Two spin-½ fermions in a box with a barrier, in one dimension

Two spin-½ fermions (ħ = m = 1) move in the continuum between hard walls at x = ±6, in the potential v(x) = 0.5χ[−0.5, 0.5], where χ is 1 on its interval and 0 elsewhere. They have the Gaussian repulsion w(r) = 2 exp(−4r²). E is the lowest singlet, and E′ the lowest triplet.

Bounds, including those on one-particle levels and Onsager's cost, are rounded outwards (lower ones down, upper ones up). Tabulated gaps come from the printed numbers.

The lowest one-particle levels are:
orbital | free wavenumber | energy to first order in v | certified at least
1 | (1/12)π | 0.0343 + 0.0829 | 0.0884
2 | (1/6)π | 0.1371 + 0.0019 | 0.1388
3 | (1/4)π | 0.3084 + 0.0792 | 0.3868
4 | (1/3)π | 0.5483 + 0.0072 | 0.5549
5 | (5/12)π | 0.8567 + 0.0724 | 0.9354
Dropping w gives E ≥ 2 × 0.0884 = 0.1768.

Onsager: w is positive definite, so the two particles with countercharges 0.2 and 0.2 at −2.75 and 2.75 have energy ≥ 0, self-terms included. In place of their repulsion, v gains 0.2w(|x + 2.75|) + 0.2w(|x − 2.75|), at a cost of ½(2 + 0.2² + 0.2²)w(0) + 0.04w(5.5) ≤ 2.081. The new levels give E ≥ 2 × 0.167 − 2.081 = −1.747, worse than dropping w.

A preliminary trial state gives E ≤ 0.23. Bazley's inequality w ≥ P[P(w + c)⁻¹P]⁻¹P − c holds for any projection P and shift c > 0. If P keeps the orbital products with energy under the cutoff 0.23 + c, all others stay at or above 0.23, and a finite matrix gives the bound. For the orbitals (1,1) alone, ⟨w⟩ ≈ 0.190 would become 1/4.253 − 0.2 ≈ 0.035 at c = 0.2. The cutoff 0.43 keeps (1,1), (1,2) and (2,2), where 1/(w + 0.2) ≈ [[4.253, 0, −0.718], [0, 3.555, 0], [−0.718, 0, 4.155]]. From unrounded entries and orbital energies, H becomes [[0.219, 0, 0.042], [0, 0.309, 0], [0.042, 0, 0.326]], which gives 0.204. The best trial state's main configurations in the first eight orbitals have these uncertified weights.
orbitals | energy | in that matrix's lowest state | in the best trial state
(1,1) | 2 × 0.0884 = 0.1768 | 0.8931 | 0.7074
(2,2) | 2 × 0.1388 = 0.2776 | 0.1069 | 0.2791
(1,3) | 0.0884 + 0.3868 = 0.4752 | left out | 0.0068
(3,3) | 2 × 0.3868 = 0.7736 | left out | 0.0027
(2,4) | 0.1388 + 0.5549 = 0.6937 | left out | 0.0021
(4,4) | 2 × 0.5549 = 1.1098 | left out | 0.0009
(3,5) | 0.3868 + 0.9354 = 1.3222 | left out | 0.0003
all others | – | under 0.0005 | 0.0007

Rayleigh–Ritz gives upper bounds, and gaps are relative to w's effect, 0.0444.
c | cutoff | states | lower | upper | gap | time
0.2 | 0.43 | 3 | 0.204 | 0.236 | 72% | 20 ms
1 | 1.23 | 12 | 0.2179 | 0.2235 | 13% | 20 ms
3 | 3.23 | 35 | 0.2206 | 0.2220 | 3.2% | 30 ms
10 | 10.23 | 115 | 0.221162 | 0.221247 | 0.19% | 40 ms
30 | 30.23 | 340 | 0.2211873 | 0.2211916 | 0.0097% | 0.11 s
At the fixed cutoff 10.23, c = 0.5 gives 0.220230, c = 5 gives 0.221088, c = 10 gives 0.221162 and c = 11 gives only the omitted states' 10.23 − 11 = −0.77. Altogether 0.2211873 ≤ E ≤ 0.2211916. Even without w, the enclosures of the orbital energies would leave a gap of 4.1×10⁻⁶.

The same method encloses the other state.
state | bound without w | main orbitals and weight | lower | upper | minus E
lowest triplet | 0.2272 | (1,2), over 99% | 0.2281556 | 0.2281594 | [0.0069640, 0.0069721]

Other repulsions give:
w | E | E′ − E
0.2 exp(−4r²) | [0.19188, 0.19189] | [0.03543, 0.03545]
0.5 exp(−4r²) | [0.20439, 0.20440] | [0.02307, 0.02309]
exp(−4r²) | [0.21393, 0.21394] | [0.01377, 0.01380]
3 exp(−4r²) | [0.22424, 0.22426] | [0.00428, 0.00431]